Is there a gap in a chain of 4 species with biased exchange?

Each site of an infinite chain has the states |0⟩, |1⟩, |2⟩, |3⟩, and H = Σhᵢ, where hᵢ acts on 2 consecutive sites as P₁ + P₂ + P₃ + P₄ + P₅ + P₆, with orthogonal projectors on
P₁: 2|01⟩ − 3|10⟩
P₂: |02⟩ − 4|20⟩
P₃: 2|03⟩ − 3|30⟩
P₄: 2|12⟩ − 3|21⟩
P₅: |13⟩ − 3|31⟩
P₆: |23⟩ − 2|32⟩
Bound Δ, the infimum of the positive spectrum over all finite defects and domain walls between zero-energy states.

All bounds are rounded outwards (lower ones down, upper ones up). The factor after “at least” comes from the printed bounds, and is rounded down.

The moves conserve the counts N(1), N(2) and N(3). Up to period 3, the repeating patterns on which no term acts are 0, 1, 2 and 3.

Upper bounds. H maps a finite defect in such patterns only to other shapes and positions of it, and any positive level among these is at least Δ (z is the Bloch phase per step, tried at ±1). A search of hundreds of defects for low levels gave these examples:
- …000 2 000… only hops, in steps of 1. On it 17H = 17 − 4z − 4z⁻¹. At z = 1 this is 9/17.
- …111 3 111… only hops, in steps of 1. On it 10H = 10 − 3z − 3z⁻¹. At z = 1 this is 2/5.
- …000 1 000… only hops, in steps of 1. On it 13H = 13 − 6z − 6z⁻¹. At z = 1 this is 1/13.

On 3 sites, h₁+h₂ splits the strings on which it acts into connected classes. Those with the lowest nonzero levels are:
001 010 100 (and 5 more with this spectrum): [[4,−6,0], [−6,13,−6], [0,−6,9]]/13, eigenvalues 0, 7/13, 19/13
012 021 102 120 201 210: [[136,−102,−102,0,0,0], [−102,166,0,0,−52,0], [−102,0,166,−52,0,0], [0,0,−52,276,0,−102], [0,−52,0,0,276,−102], [0,0,0,−102,−102,306]]/221, characteristic polynomial x(x − 2)(2873x² − 5746x + 2536)², eigenvalues 0, 0.658 (×2), 1.34 (×2), 2
013 031 103 130 301 310: [[53,−39,−60,0,0,0], [−39,157,0,0,−60,0], [−60,0,130,−60,0,0], [0,0,−60,103,0,−39], [0,−60,0,0,130,−60], [0,0,0,−39,−60,207]]/130, eigenvalues 0, 7/13 (×2), 19/13 (×2), 2
023 032 203 230 302 320: [[286,−442,−260,0,0,0], [−442,1224,0,0,−510,0], [−260,0,1380,−510,0,0], [0,0,−510,986,0,−442], [0,−510,0,0,830,−260], [0,0,0,−442,−260,1924]]/1105, characteristic polynomial x(x − 2)(221x² − 442x + 168)², eigenvalues 0, 0.510 (×2), 1.49 (×2), 2
223 232 322 (and 1 more with this spectrum): [[1,−2,0], [−2,5,−2], [0,−2,4]]/5, eigenvalues 0, 3/5, 7/5

Lower bounds. Let εₘ be the least nonzero level of m consecutive terms with open ends. Terms more than 1 apart commute, so their products are ≥ 0, and ‖h‖ ≤ 1. Squaring the block and adding its translates, as Knabe did, then gives Δ ≥ (mεₘ − 1)/(m − 1). Gosset and Mozgunov's weights j(m + 1 − j) on the terms give (35/32)(ε₅ − 1/7) at m = 5. A semidefinite program also finds a γ for which H² − γH splits into positive m-term pieces and positive distant products, so Δ ≥ γ.
m | largest matrix | εₘ ≥ | in the class of | Knabe | Gosset–Mozgunov | unknowns in the program | γ | seconds
2 | 6 | 0.5102 | 023 | 0.0204 | 0.0204 | 6 | 0.0769230 | 0.04
3 | 24 | 0.3232 | 0233 | none | 0.0322 | – | not run | 0.02
4 | 60 | 0.2352 | 02333 | none | 0.0419 | – | not run | 0.05
5 | 180 | 0.1874 | 023333 | none | 0.0487 | – | not run | 0.2

A short certificate, checked exactly, is M = {h₁,h₂} + ΣᵢΣ_P aᵢ(P) Pᵢ ≥ 0, where h = ΣP:
projector | a₁, a₂ | 1 − Σa
P₁, P₃, P₄ | 6/13, 6/13 | 1/13
P₂ | 2/3, 10/39 | 1/13
P₅, P₆ | 1/3, 23/39 | 1/13
The anticommutators have total weight 1 at distance 1, as in H², and farther terms commute and have products ≥ 0. So the translates of M add up to at most H² − (1/13)H, and Δ ≥ 1/13. On each class of connected states on which a term acts, M is
001 010 100 (and 5 more with this spectrum): [[24,−60,36], [−60,150,−90], [36,−90,54]]/169, eigenvalues 0 (×2), 228/169
002 020 200 (and 1 more with this spectrum): [[170,−836,624], [−836,4410,−4264], [624,−4264,7072]]/11271, eigenvalues 0, 0.119, 0.914
012 021 102 120 201 210: [[4080,−3294,−3294,936,936,0], [−3294,3794,1836,0,−3380,936], [−3294,1836,3586,−2548,0,936], [936,0,−2548,8296,1836,−8334], [936,−3380,0,1836,11624,−8334], [0,936,936,−8334,−8334,13770]]/8619, eigenvalues 0, 0.0471, 0.0897, 1.05, 1.12, …
013 031 103 130 301 310: [[1331,−1833,−2034,1080,702,0], [−1833,6219,702,0,−3906,1080], [−2034,702,4500,−2934,0,702], [1080,0,−2934,2491,702,−2613], [702,−3906,0,702,4500,−4806], [0,1080,702,−2613,−4806,9459]]/5070, eigenvalues 0 (×2), 0.0130, 228/169, 1.39, 2.87
023 032 203 230 302 320: eigenvalues 0, 0.0107, 0.0126, 1.49, 1.51, …
113 131 311 (and 1 more with this spectrum): [[230,−807,351], [−807,2902,−1443], [351,−1443,1170]]/3900, eigenvalues 0, 0.0963, 1.01
123 132 213 231 312 321: eigenvalues 0, 0.0703, 0.118, 1.07, 1.13, …
223 232 322 (and 1 more with this spectrum): [[115,−308,156], [−308,837,−442], [156,−442,260]]/975, characteristic polynomial x(24375x² − 30300x + 749), eigenvalues 0, 0.0252, 1.22

The certificate meets the last defect's level, so Δ = 1/13 exactly. The level ε₅ exceeds Δ by a factor of at least 2.4.